The saturation field of the spin-½ XXZ bond-alternating chain

Each cell n ∈ ℤ has spins aₙ and bₙ of length ½ (ħ = 1), and

H = H₀ − h Sᶻ_total, with H₀ = Σₙ [−(aˣₙbˣₙ + aʸₙbʸₙ) − 3 aᶻₙbᶻₙ + 1.5 (bˣₙaˣₙ₊₁ + bʸₙaʸₙ₊₁) + 4.5 bᶻₙaᶻₙ₊₁].

Bracket h_sat, the least h at which the polarized state is a ground state.

Bounds and percentage ranges are rounded outwards (lower ends down, upper ends up). Excesses come from the printed numbers.

The polarized state has ⟨H₀⟩ = −3 × 1/4 + 4.5 × 1/4 = 0.375 per cell. A magnon (one spin lowered by a step) of momentum k costs an eigenvalue of h + T, where the Hermitian matrix T has

T_aa = −0.75, T_bb = −0.75, T_ab = −0.5 + 0.75 e^(−ik).

With u = cos k, det(h + T) = h² − 1.5h + 0.75u − 0.25. This is (h − 1)(h − 0.5) at k = 0 and (h − 2)(h + 0.5) at k = π. Over all k, the largest root in h occurs at k = π. Below it a magnon lowers the energy, so h_sat ≥ h₁ = 2, where det(h + T) = 0.75(u + 1).

For each spin let ν = ½ − Sᶻ and β = S⁺. Then, summing the quadratic form over sites, H = const + β†(h + T)β + V, with

V = Σₙ [−3 ν(aₙ)ν(bₙ) + 4.5 ν(bₙ)ν(aₙ₊₁)].

At h = 2, with |A|² = A†A, β†(h + T)β = Σₙ [(1/2) |a⁺ₙ − b⁺ₙ|² + (3/4) |b⁺ₙ + a⁺ₙ₊₁|²]. Magnons attract through ν(aₙ)ν(bₙ), so h₁ might not suffice.

N magnons that change H₀ by E prove h_sat ≥ −E/N. On Bloch sums of the magnon pairs a₁b₁, a₁a₂, b₁b₂ and b₁a₃ with momentum 0, H₀ changes by [[−4.5, 0.75, 0.75, 0], [0.75, −1.5, 0, 0.75], [0.75, 0, −1.5, 0.75], [0, 0.75, 0.75, −1.5]], with lowest level at most −4.8704, so h_sat ≥ 2.4352, above h₁. Each row below limits the span from the first magnon to the last, in sites ordered a₁, b₁, a₂, …, which cramps the larger N.

N | greatest span | states | momentum | mean span | h_sat ≥ | above h₁?
2 | 48 | 96 | 0 | 1.2 | 2.4522 | yes
3 | 24 | 552 | π | 4.4 | 2.3304 | yes
4 | 16 | 1120 | 0 | 6.4 | 2.4530 | yes
5 | 12 | 990 | π | 7.7 | 2.3970 | yes
6 | 12 | 1584 | 0 | 9.2 | 2.4533 | yes

The six magnons favour a₁b₁a₃b₃a₅b₅ (57%), a₁b₁b₂b₃a₅b₅ (4.3%) and a₁b₁a₃a₄a₅b₅ (4.3%), with the rest spread over other configurations. A matrix-product state of bond dimension 16 has ⟨H₀⟩ ≤ −2.08680 and ⟨Sᶻ⟩ ≥ −0.00001 per cell, which gives h_sat ≥ (0.375 + 2.08680)/(1 + 0.00001) ≥ 2.4617.

From above, H is the sum of the translates of

K = −(aˣ₁bˣ₁ + aʸ₁bʸ₁) − 3 aᶻ₁bᶻ₁ + (3/2) (bˣ₁aˣ₂ + bʸ₁aʸ₂) + (9/2) bᶻ₁aᶻ₂ − h[(1/2) (aᶻ₁ + aᶻ₂) + bᶻ₁],

whose polarized state lies below all its states with 1, 2 and 3 magnons beyond h ≈ 4.7834, 1.857 and 0.000, so h_sat ≤ 4.784. Longer runs of sites, and added terms that cancel between translates, give these upper bounds:

best cluster tried of each length | equal shares | best terms added | excess over 2.4617 | time
a₁b₁a₂ | 4.784 | 2.577 | 4.7% | 0.04 s
b₁…a₃ | 2.570 | 2.570 | 4.4% | 0.04 s
a₁…a₃ | 3.681 | 2.507 | 1.8% | 0.06 s
a₁…b₃ | 3.786 | 2.507 | 1.8% | 0.1 s
a₁…a₄ | 3.313 | 2.487 | 1.0% | 0.2 s
b₁…a₅ | 2.526 | 2.487 | 1.0% | 0.3 s
a₁…a₅ | 3.131 | 2.478 | 0.66% | 3 s

So 2.4617 ≤ h_sat ≤ 2.478, which exceeds h₁ by 23.0 to 23.9%. The lower bound comes from the matrix-product state, and the upper from the row a₁…a₅, by separate certificates that are not printed.

With coupling g on bᶻₙaᶻₙ₊₁, and 2, 3 and 4 magnons kept within spans of only 32, 16 and 10 sites, which can understate or hide their binding:

g | h₁ | reached at | from 2 to 4 magnons | best upper bound on b₁…a₅
1.125 | 0.3125 | k = π | 0.7685 (N = 4) | 0.8042
2.25 | 0.875 | k = π | 1.3293 (N = 4) | 1.3639
6.75 | 3.125 | k = π | 3.5766 (N = 4) | 3.6096
9 | 4.25 | k = π | 4.7010 (N = 4) | 4.7337
13.5 | 6.5 | k = π | 6.9503 (N = 4) | 6.9827